Gap of an XYZ ferromagnet at its factorizing field on the square lattice with diagonals

Spins ½ sit on the square lattice with diagonals (each site has 4 axial bonds and 4 diagonal bonds). H sums a term h over the bonds: P + (2/3)Q on axial bonds and 2P + (4/3)Q on diagonal bonds, where P projects on 3|↑↑⟩ − 4|↓↓⟩ and Q on the singlet. Bound the least nonzero level Δ in the limit of large tori.

All bounds are rounded outwards (lower ones down, upper ones up). The percentage width comes from the printed bounds.

In Pauli matrices, h = 5/12 − (61/150)XX′ + (11/150)YY′ + (1/12)ZZ′ − (7/100)(Z + Z′) on axial bonds and h = 5/6 − (61/75)XX′ + (11/75)YY′ + (1/6)ZZ′ − (7/50)(Z + Z′) on diagonal bonds. The two uniform products of |↑⟩ ± (√3/2)|↓⟩ have zero energy, and overlap by 1/7 per site.

Upper bounds. Call one ground state's spin 0 and the orthogonal spin 1. Then h on axial bonds gives 01 the energy 61/75 and 11 the energy 1/25, with amplitude 11/75 for 01 ↔ 10 and −2√3/25 for 01 ↔ 11; h on diagonal bonds gives 01 the energy 122/75 and 11 the energy 2/25, with amplitude 22/75 for 01 ↔ 10 and −4√3/25 for 01 ↔ 11. Waves of a few flips become orthogonal to both ground states on large tori. One flip spread evenly over all sites costs 4 × 24/25 + 4 × 48/25 = 288/25. The normalized uniform waves of one flip, two on axial bonds and two on diagonal bonds have the matrix [[288/25,−4√6/25,−8√6/25], [−4√6/25,1433/75,44/75], [−8√6/25,44/75,1226/75]], whose lowest level gives Δ ≤ 11.4. The best one-flip Bloch wave found gives Δ ≤ 8.5867. Bloch waves of all configurations within 1, 2 moves of one flip (5, 33 per cell, 0.03 s) give 8.5785, 8.5784, and 99.9% of the best one's weight is on single flips. Allowing up to 4 moves gains nothing in the first 5 digits.

Lower bounds come from H² ≥ γH. In H², products of disjoint bonds are ≥ 0, and adjacent ones obey {h,h′} ≥ −c(h + h′), with c set by the worse parity sector of three spins:
axial then axial, on ↓↑↑, ↑↓↑, ↑↑↓, ↓↓↓: h + h′ = [[52,−25,0,−36], [−25,50,−25,0], [0,−25,52,−36], [−36,0,−36,96]]/75, {h,h′} = [[1350,−1300,1921,−2628], [−1300,1250,−1300,1800], [1921,−1300,1350,−2628], [−2628,1800,−2628,4608]]/5625, c = 0.1464 ≤ 0.147
axial then diagonal, on ↓↑↑, ↑↓↑, ↑↑↓, ↓↓↓: h + h′ = [[79,−25,0,−72], [−25,75,−50,0], [0,−50,77,−36], [−72,0,−36,144]]/75, {h,h′} = [[2700,−2600,3842,−5256], [−2600,2500,−2600,3600], [3842,−2600,2700,−5256], [−5256,3600,−5256,9216]]/5625, c = 0.2084 ≤ 0.209
diagonal then diagonal, on ↓↑↑, ↑↓↑, ↑↑↓, ↓↓↓: h + h′ = [[104,−50,0,−72], [−50,100,−50,0], [0,−50,104,−72], [−72,0,−72,192]]/75, {h,h′} = [[5400,−5200,7684,−10512], [−5200,5000,−5200,7200], [7684,−5200,5400,−10512], [−10512,7200,−10512,18432]]/5625, c = 0.2928 ≤ 0.293
Also (2/3)h ≤ h² ≤ h on axial bonds and (4/3)h ≤ h² ≤ 2h on diagonal bonds. So the weakest bonds, the diagonal ones, are left with γ = 4/3 − 8 × 0.209 − 6 × 0.293 ≈ −2.1, which proves nothing.

Knabe's argument squares the star of bonds at each site, which counts each adjacent pair once and each h² twice. The star of 8 has gap ≥ 0.801. Then the weakest bonds, the diagonal ones, are left with γ = 0.801 + 0.801 − 2 ≈ −0.40, which proves nothing.
The triangles of bonds have gap (58 − √438)/25 ≥ 1.482. Square each instead, correct the count of h², and pay c for the adjacent pairs left over. Then the weakest bonds, the diagonal ones, are left with γ = 2 × 1.482 − 2 − 4 × 0.209 − 6 × 0.293 ≈ −1.6, which proves nothing.

A semidefinite program instead splits H² − γH, sharing out its nearby products and each P and Q among clusters so that every cluster's operator is ≥ 0:
clusters added | shapes so far | unknown weights | Δ ≥ | seconds
three connected sites | 5 | 14 | 1.49 | 0.05
a site with its neighbours and all their mutual bonds | 6 | 53 | 8.5726 | 7
loops of 3 and 4 sites | 7 | 57 | 8.5726 | 8
all connected sets of 4 | 28 | 240 | 8.5726 | 9
all connected sets of 5 | 122 | 1767 | 8.5768 | 25
two loops with a common bond, up to 7 sites | 123 | 1781 | 8.5768 | 20
Without the products of disjoint bonds, the last row would give 3.74.

So 8.5768 ≤ Δ ≤ 8.5784, a width of 0.019% of the upper bound.